An electron in a tetragonal nanocrystal with 14 facets

In nm, the crystal is cut out by z ≤ 3, x + y ≤ 8 and x + y + z ≤ 9, with their images under all sign changes and the exchange of x and y. Bound the lowest eigenvalue λ of the continuum −∇² with hard walls, and the confinement energy 38.1λ/m meV for an effective mass of m = 0.2 electron masses.

Bounds are rounded outwards (lower ones down, upper ones up). Gaps, percentages and energies in meV come from the printed bounds.

facet | copies | corners | area | distance from (0, 0, 0) | copies×area/distance
z = 3 | 2 | (0, −6, 3), (6, 0, 3), (0, 6, 3), (−6, 0, 3) | 72 | 3 | 48
x + y = 8 | 4 | (8, 0, −1), (0, 8, −1), (0, 8, 1), (8, 0, 1) | 16√2 | 4√2 | 16
x + y + z = 9 | 8 | (8, 0, 1), (0, 8, 1), (0, 6, 3), (6, 0, 3) | 14√3 | 3√3 | 112/3

The volume is 144 + 512/3 + 336 = 1952/3, and a ball of that volume has a lower level (Faber–Krahn), so λ ≥ 0.3415. A trial state that is constant on scaled copies of the surface gives λ ≤ π²Σ(area/distance)/(3×volume) ≈ π²×101.33/(3×650.67), at most 0.5124.

The section at height z or −z has the area S = 128 for 0 ≤ z ≤ 1 and 162 − 36z + 2z² for 1 ≤ z ≤ 3. By Faber–Krahn in the plane it costs at least V = (2.4048255…)²π/S, so the lowest level of −f″ + Vf is a lower bound. With each slab's least V, integrate −f″ + Vf = 0.422f downwards from f(3) = 0:

down to z | largest S | V ≥ | −f′/f
2.8 | 76.88 | 0.236 | 4.99
2.6 | 81.92 | 0.221 | 2.47
2.4 | 87.12 | 0.208 | 1.62
2.2 | 92.48 | 0.196 | 1.19
2 | 98.00 | 0.185 | 0.923
1.8 | 103.7 | 0.175 | 0.737
1.6 | 109.5 | 0.165 | 0.597
1.4 | 115.5 | 0.157 | 0.486
1.2 | 121.7 | 0.149 | 0.393
1 | 128.0 | 0.141 | 0.312
0.8 | 128.0 | 0.141 | 0.240
0.6 | 128.0 | 0.141 | 0.175
0.4 | 128.0 | 0.141 | 0.115
0.2 | 128.0 | 0.141 | 0.057
0 | 128.0 | 0.141 | 0.00071

With no node and f still growing at the middle, λ ≥ 0.422. Among states even under x → −x, y → −y and z → −z, Liu's Crouzeix–Raviart bound (16340 faces) puts the first two levels above 0.420 and 0.844. Given the second, Lehmann–Goerisch turns each Ritz upper bound into a lower one, here with polynomials on 76 tetrahedra:

degree | functions | lower | upper | gap/upper | time
2 | 96 | 0.4415 | 0.4485 | 1.6% | 10 ms
3 | 328 | 0.44490 | 0.44542 | 0.12% | 30 ms
4 | 784 | 0.44513 | 0.44524 | 0.025% | 80 ms
6 | 2672 | 0.445184 | 0.445200 | 0.0036% | 0.5 s

With 0.445184 ≤ λ ≤ 0.445200, the energy is 84.8075 to 84.8106 meV, of which Faber–Krahn proves 77% and the slices 95%. The lowest level that is odd under x → −x lies in [0.69971, 0.70003], by the same method, so it is 48.484 to 48.549 meV higher. The lowest level that is odd under z → −z lies in [1.28882, 1.28959], by the same method, so it is 160.70 to 160.86 meV higher.